A particle in a convex quadrilateral

The vertices are A(0, 0), B(4, 0), C(5, 3) and D(1, 2). Bound the lowest eigenvalue λ of the continuum −∇² with hard walls.

Bounds are rounded outwards (lower ones down, upper ones up), and mean energies are rounded up. Gaps and errors come from the printed bounds.

Each side has a linear function d that vanishes on it, and a point's distance from it is d/|∇d|.

side | function | length | value at (3, 1) | length/distance
AB | d₁ = y | 4 | 1 | 4
BC | d₂ = y + 12 − 3x | √10 | 4 | 5/2
CD | d₃ = x + 7 − 4y | √17 | 6 | 17/6
DA | d₄ = 2x − y | √5 | 5 | 1

The area is S = 9.5, the perimeter P = 13.521, and the last column adds up to Q = 10.333. As 11d₁ + d₂ + 3d₃ = 33, the inradius is R ≤ 33/(11 + √10 + 3√17) ≤ 1.244. With j = 2.4048255… the first zero of J₀, the classical inequalities for convex regions give:

name | inequality | bound
Hersch | λ ≥ (π/2R)² | 1.594
Makai | λ ≥ (πP/4S)² | 1.249
Faber–Krahn | λ ≥ πj²/S | 1.912
Pólya–Szegő | λ ≤ j²Q/2S | 3.146
Pólya | λ ≤ (πP/2S)² | 4.999

Next, |∇ψ|² = (∂yψ)² + (∂xψ)². The longest chords in these directions are (11/4)×(0, 1) (between B and (4, 11/4)) and 4×(1, 0) (between B and A). On a chord t×v, the squared derivative along v costs at least π²/t², so λ ≥ π²(16/121 + 1/16) ≥ 1.921.

Barta's bound is the infimum of −∇²φ/φ for a positive φ. With φ = d₁^0.9 d₂^0.5 d₃^0.9 d₄^0.2 that ratio is

0.09/d₁² + 2.5/d₂² + 1.53/d₃² + 0.8/d₄² − 0.9/(d₁d₂) + 6.48/(d₁d₃) + 0.36/(d₁d₄) + 6.3/(d₂d₃) + 1.4/(d₂d₄) − 2.16/(d₃d₄).

Exact Bernstein coefficients on 18 triangles show it to be at least 1.48. At (3, 1.2), where d = (1.2, 4.2, 5.2, 4.8), it is 1.489. This bound is below Faber–Krahn's.

Crouzeix–Raviart elements prove λ₂ ≥ 4.45, so Temple's bound is mean − variance/(4.45 − mean). The trial states are d₁d₂d₃d₄ times a polynomial. The mean energy and variance below belong to the polynomial that is best for Temple, and Rayleigh's upper bound has its own.

degree | terms | mean | variance | Temple | Rayleigh | gap/Rayleigh | time
0 | 1 | 2.628 | 2.368 | 1.328 | 2.628 | 49% | 6 ms
1 | 3 | 2.6111 | 2.2145 | 1.406 | 2.610 | 46% | 8 ms
2 | 6 | 2.4863 | 0.325 | 2.320 | 2.475 | 6.3% | 9 ms
4 | 15 | 2.595 | 0.333 | 2.415 | 2.468 | 2.1% | 10 ms
6 | 28 | 2.7094 | 0.464 | 2.442 | 2.467 | 1.0% | 30 ms
8 | 45 | 2.7041 | 0.446 | 2.448 | 2.46630 | 0.74% | 40 ms

Lehmann–Goerisch with 451 quintic finite-element functions gives 2.466077 ≤ λ ≤ 2.466081. Measured from the latter, Temple's error at degree 8 is about 83 times Rayleigh's. At D, with 130.6°, ψ grows as r^1.38, but these polynomials as r².